Building a superpotential for a charge screened by an exponential cloud, one function at a time

In the continuum in three dimensions, H = −½∇² + V(r) in atomic units, with V(r) = −(1/r + 0.02)e^(−0.04r). Bound the lowest level E with ℓ = 2 and with ℓ = 4 by factorizing H. Errors are relative to the binding energy.

Bounds are rounded outwards (lower ones down, upper ones up). Errors come from the printed numbers, unless stated otherwise; those marked "under" are worst cases, rounded up.

For ℓ = 2 and any φ(r), let A = d/dr − 3/r + φ. On reduced radial functions H = ½A†A + L, where L = V + ½(φ′ + 6φ/r − φ²), so E ≥ inf L (Barta), as A†A ≥ 0. If the solution of Au = 0 has a finite norm and energy, it gives the upper bound ⟨L⟩. Maximizing inf L is a convex problem. Of 27 candidate terms, each step adds the one that does best and can be rounded and proved in interval arithmetic, with near ties going to the shorter formula. A few of the others, picked by rank, are compared with it, using unrounded and uncertified optima. The tables give each step's bounds, L at a few radii, and the time to round and prove the lower bound. Errors are measured from the middle of the node count's interval.

1. Alone, 1/(50 + r) leaves an error of 7.8%. Using e^(−0.02r) instead would make it 1.2 times as large, and using 1/√r instead would make it 3.9 times as large. With φ = 20/(50 + r), L = −e^(−0.04r)/r − 0.02e^(−0.04r) + 60/(r(50 + r)) − 210/(50 + r)² ≥ −0.0389, tightest at r ≈ 9.4. Here u = r³ (50 + r)⁻²⁰.
2. Adding r e^(−0.02r) removes 99% of the error. That gain would be 98% as large with r e^(−0.0004r²), 87% with a constant and under 1% with 1/r. With φ = 16.67/(50 + r) + 0.00645r e^(−0.02r), L = 0.022575e^(−0.02r) − 0.0000645r e^(−0.02r) − e^(−0.04r)/r − 0.02e^(−0.04r) − 0.00002080125r²e^(−0.04r) + 50.01/(r(50 + r)) − 0.1075215r e^(−0.02r)/(50 + r) − 147.27945/(50 + r)² ≥ −0.036114, tightest at r ≈ 11. Here u = r³ (50 + r)^(−16.67) exp(16.125e^(−0.02r) + 0.3225r e^(−0.02r)).
3. Adding a constant removes 84% of the error. That gain would be 96% as large with r e^(−0.0025r²), 72% with r e^(−0.05r) and 30% with 1/r. With φ = 8.5/(50 + r) + 0.00309r e^(−0.02r) + 0.16386, L = 0.49158/r − 0.0134250498 + 0.010815e^(−0.02r) − 0.0005372274r e^(−0.02r) − e^(−0.04r)/r − 0.02e^(−0.04r) − 0.00000477405r²e^(−0.04r) + 25.5/(r(50 + r)) − 1.39281/(50 + r) − 0.026265r e^(−0.02r)/(50 + r) − 40.375/(50 + r)² ≥ −0.0360847, tightest at r ≈ 6.8 and 15.
4. Adding r e^(−0.05r) removes 99% of the error. That gain would be 97% as large with r/(2500 + r²). With φ = 3.587/(50 + r) + 0.00078437r e^(−0.02r) + 0.261601 + 0.000497455r e^(−0.05r), φ′ = −3.587/(50 + r)² + 0.0000156874(50 − r)e^(−0.02r) + 0.00002487275(20 − r)e^(−0.05r) and L ≥ −0.036079351, tightest at r ≈ 5.9 and 13.

A validated node count gives −0.0360793216 < E < −0.0360793215.
step | lower | error | upper | error | L(3) | L(6.6) | L(10) | L(15) | L(20) | time
1 | −0.0389 | 7.8% | −0.03583 | 0.69% | −0.0108 | −0.0367 | −0.0388 | −0.0357 | −0.0315 | 30 ms
2 | −0.036114 | 0.096% | −0.03607897 | 0.00097% | −0.036101 | −0.036092 | −0.036111 | −0.036073 | −0.035852 | 90 ms
3 | −0.0360847 | 0.015% | −0.0360793144 | 0.000020% | −0.0359900 | −0.0360846 | −0.0360821 | −0.0360845 | −0.0360630 | 0.1 s
4 | −0.036079351 | 0.000082% | −0.03607932158 | under 3×10⁻⁷% | −0.036078606 | −0.036079344 | −0.036079336 | −0.036079338 | −0.036079267 | 0.3 s

Refitting without one term multiplies the final unrounded error by 680000 (1/(50 + r)), 2600 (r e^(−0.02r)), 460 (a constant) and 180 (r e^(−0.05r)). At step 4 the dual optimum (uncertified), the lowest-energy distribution that these terms can't rule out, puts probabilities 0.348, 0.637 and 0.015 at r ≈ 5.85, 12.8 and 29.2. Its ⟨r⟩ ≈ 10.6 and ⟨V⟩ ≈ −0.0903 compare with the true 10.6 and −0.0907.

For ℓ = 4, L = V + ½(φ′ + 10φ/r − φ²).

1. Alone, 1/(100 + r) leaves an error of 11%. Using e^(−0.01r) instead would make it 1.7 times as large, and using 1/√r instead would make it 4.9 times as large. With φ = 23/(100 + r), L = −e^(−0.04r)/r − 0.02e^(−0.04r) + 115/(r(100 + r)) − 276/(100 + r)² ≥ −0.00295, tightest at r ≈ 26. Here u = r⁵ (100 + r)⁻²³.
2. Adding 1/(50 + r) removes 97% of the error. That gain would be 99% as large with r e^(−0.02r). With φ = 36.5/(100 + r) − 8.25/(50 + r), L = −e^(−0.04r)/r − 0.02e^(−0.04r) − 41.25/(r(50 + r)) + 182.5/(r(100 + r)) − 29.90625/(50 + r)² + 301.125/((100 + r)(50 + r)) − 684.375/(100 + r)² ≥ −0.0026708, tightest at r ≈ 28. Here u = r⁵ (50 + r)^(8.25) (100 + r)^(−73/2).
3. Adding r/(100 + r²) removes 90% of the error. That gain would be 91% as large with r e^(−0.1r). With φ = 36.05/(100 + r) − 7.8222/(50 + r) − 0.0656r/(100 + r²), φ′ = −36.05/(100 + r)² + 7.8222/(50 + r)² + 0.0656(10 + r)(r − 10)/(100 + r²)² and L ≥ −0.00266344, tightest at r ≈ 28 and 55.

A validated node count gives −0.00266265944 < E < −0.00266265943.
step | lower | error | upper | error | L(10) | L(21) | L(30) | L(42) | L(70) | time
1 | −0.00295 | 11% | −0.002649 | 0.51% | 0.00130 | −0.00279 | −0.00291 | −0.00257 | −0.00197 | 30 ms
2 | −0.0026708 | 0.31% | −0.002662645 | 0.00054% | −0.002522 | −0.0026609 | −0.0026704 | −0.0026640 | −0.0026561 | 70 ms
3 | −0.00266344 | 0.029% | −0.00266265865 | 0.000029% | −0.0026360 | −0.00266237 | −0.00266338 | −0.00266250 | −0.00265682 | 0.2 s

At step 3 the dual optimum (uncertified), the lowest-energy distribution that these terms can't rule out, puts probabilities 0.0887, 0.7315 and 0.1798 at r ≈ 14.14, 28.55 and 54.81. Its ⟨r⟩ ≈ 32.0 and ⟨V⟩ ≈ −0.0182 compare with the true 31.8 and −0.0182.

These factorizations alone put the excitation energy between 0.03341588 and 0.03341670.